Certified bond orders and spin densities of the cinnamyl radical in the Hubbard model

The molecule is C₉H₉, with the SMILES [CH2]C=Cc1ccccc1. Its nine carbons, numbered in that order, have one π orbital each, and the nine bonds are 1–2–…–9 and 4–9. The Hamiltonian is H = −t Σ hᵢⱼ + U Σ nᵢ↑nᵢ↓, where hᵢⱼ = Σσ (c†ᵢσ cⱼσ + h.c.) hops along a bond. Here t = 1 and U = 1, so energies are in units of t.

Consider the lowest state of this finite lattice model with nine π electrons and total spin S = Sᶻ = 1/2, or the equal mixture if there are several. We bound its expectation values of 12 local operators X, such as h₁₂, Sᶻ₁, n₁↑n₁↓ and S₁·S₂. A bond's order is ⟨hᵢⱼ⟩/2.

Bounds are rounded outwards (lower ones down, upper ones up). Ratios and percentages come from the printed numbers.

The Hückel levels are ±2.149, ±1.543, ±1 (twice) and 0, so nine free electrons leave an open shell, with one in the orbital at 0. Atom by atom, the frontier orbital is (0.60, 0, −0.60, 0, 0.30, 0, −0.30, 0, 0.30) at 0. A Lanczos vector of spin 1/2 over 15,876 determinants shows that the lowest doublet has ⟨H⟩ ≤ −9.3651, against −9.2220 for the best determinant found, a correlation energy of 0.1431. So that doublet's ⟨X⟩ lies between the least and greatest values over all moments that obey its ceiling on ⟨H⟩, make ⟨A†B⟩ a positive semidefinite matrix, and have ⟨A†Z⟩ = 0 for Z = Σnᵢ − 9 and the total Sᶻ − 1/2 and S⁺. They are also invariant under particle–hole conjugation and the symmetry (5↔9, 6↔8). A and B run over 1, cᵢσ, nᵢ, nᵢ↑nᵢ↓, cᵢ↑cᵢ↓ and the spins Sᵢ and the families below, together with adjoints, spin-rotated images and i ↔ j.

level | added | moments | ⟨H⟩ ≥ | room under the ceiling | room/correlation energy | seconds for all X
1 | nᵢ↓cᵢ↑ on the 9 atoms | 274 | −9.4666 | 0.1015 | 71% | 4.2
2 | Sᶻᵢcⱼ↑ + S⁻ᵢcⱼ↓ on the 9 bonds | 506 | −9.4118 | 0.0467 | 33% | 13
3 | Sᶻᵢcₖ↑ + S⁻ᵢcₖ↓ on the 10 pairs i, k two bonds apart; c†ᵢσ cⱼσ′ and cᵢσ cⱼσ′ on the 9 bonds; c†ⱼ↓cᵢ↑cᵢ↓ on the 9 bonds | 1616 | −9.3839 | 0.0188 | 13% | 140
4 | stationarity conditions, ⟨[H, A†B]⟩ = 0, true of any eigenstate, for A and B of the form cᵢ↑ or nᵢ↓cᵢ↑ | 1671 | −9.3833 | 0.0182 | 13% | 170

Each end of each interval on ⟨X⟩ has its own verified certificate.

X | free electrons | level 1 | level 2 | level 3 | level 4 | symmetry-averaged trial state
h₁₂ | 1.550 | [1.03, 1.81] | [1.18, 1.73] | [1.304, 1.653] | [1.431, 1.547] | 1.494
h₂₃ | 1.195 | [0.74, 1.57] | [0.89, 1.47] | [1.005, 1.375] | [1.140, 1.240] | 1.198
h₃₄ | 1.032 | [0.57, 1.37] | [0.70, 1.26] | [0.802, 1.151] | [0.918, 1.038] | 0.973
h₄₅ | 1.127 | [0.88, 1.29] | [0.97, 1.25] | [1.044, 1.211] | [1.097, 1.161] | 1.139
h₅₆ | 1.386 | [1.11, 1.54] | [1.21, 1.49] | [1.271, 1.439] | [1.319, 1.384] | 1.359
h₁₂ − h₃₄ | 0.518 | [−0.01, 1.00] | [0.16, 0.84] | [0.296, 0.726] | [0.448, 0.575] | 0.521
Sᶻ₁ | 0.182 | [−0.02, 0.37] | [0.06, 0.33] | [0.129, 0.287] | [0.184, 0.233] | 0.216
Sᶻ₂ | 0.000 | [−0.18, 0.15] | [−0.14, 0.09] | [−0.0770, 0.0218] | [−0.0437, −0.0182] | −0.0348
n₁↑n₁↓ | 0.217 | [0.06, 0.27] | [0.102, 0.228] | [0.1263, 0.2034] | [0.1526, 0.1767] | 0.1659
n₄↑n₄↓ | 0.250 | [0.140, 0.300] | [0.174, 0.267] | [0.1934, 0.2487] | [0.2084, 0.2366] | 0.2241
S₁·S₂ | −0.225 | [−0.52, 0.52] | [−0.40, −0.16] | [−0.353, −0.209] | [−0.300, −0.262] | −0.281
S₃·S₄ | −0.100 | [−0.51, 0.51] | [−0.225, −0.029] | [−0.178, −0.060] | [−0.155, −0.079] | −0.112

Level 2 proves that bond 1–2 has a higher order than 3–4. Level 3 proves that the interaction lowers ⟨n₁↑n₁↓⟩. Level 4 proves that the interaction lowers ⟨S₁·S₂⟩ and that the spin density on atom 2 is negative. Subtracting level 4's intervals of h₁₂ and h₃₄ would give [0.393, 0.629], 1.86 times as wide as bounding the difference itself. Stationarity narrows the intervals by 36% for S₃·S₄ up to 74% for Sᶻ₂.

A worse trial state raises the ceiling. At level 3 the interval for h₃₄ then grows like this:

ceiling raised by | room | interval | width/√room
0 | 0.0188 | [0.802, 1.151] | 2.5
0.02 | 0.0388 | [0.722, 1.223] | 2.5
0.06 | 0.0788 | [0.608, 1.319] | 2.5
0.3 | 0.3188 | [0.213, 1.610] | 2.5

From the first row to the third, the width goes as the room to the power 0.50, near the ½ expected if the least energy at fixed ⟨X⟩ is quadratic in ⟨X⟩.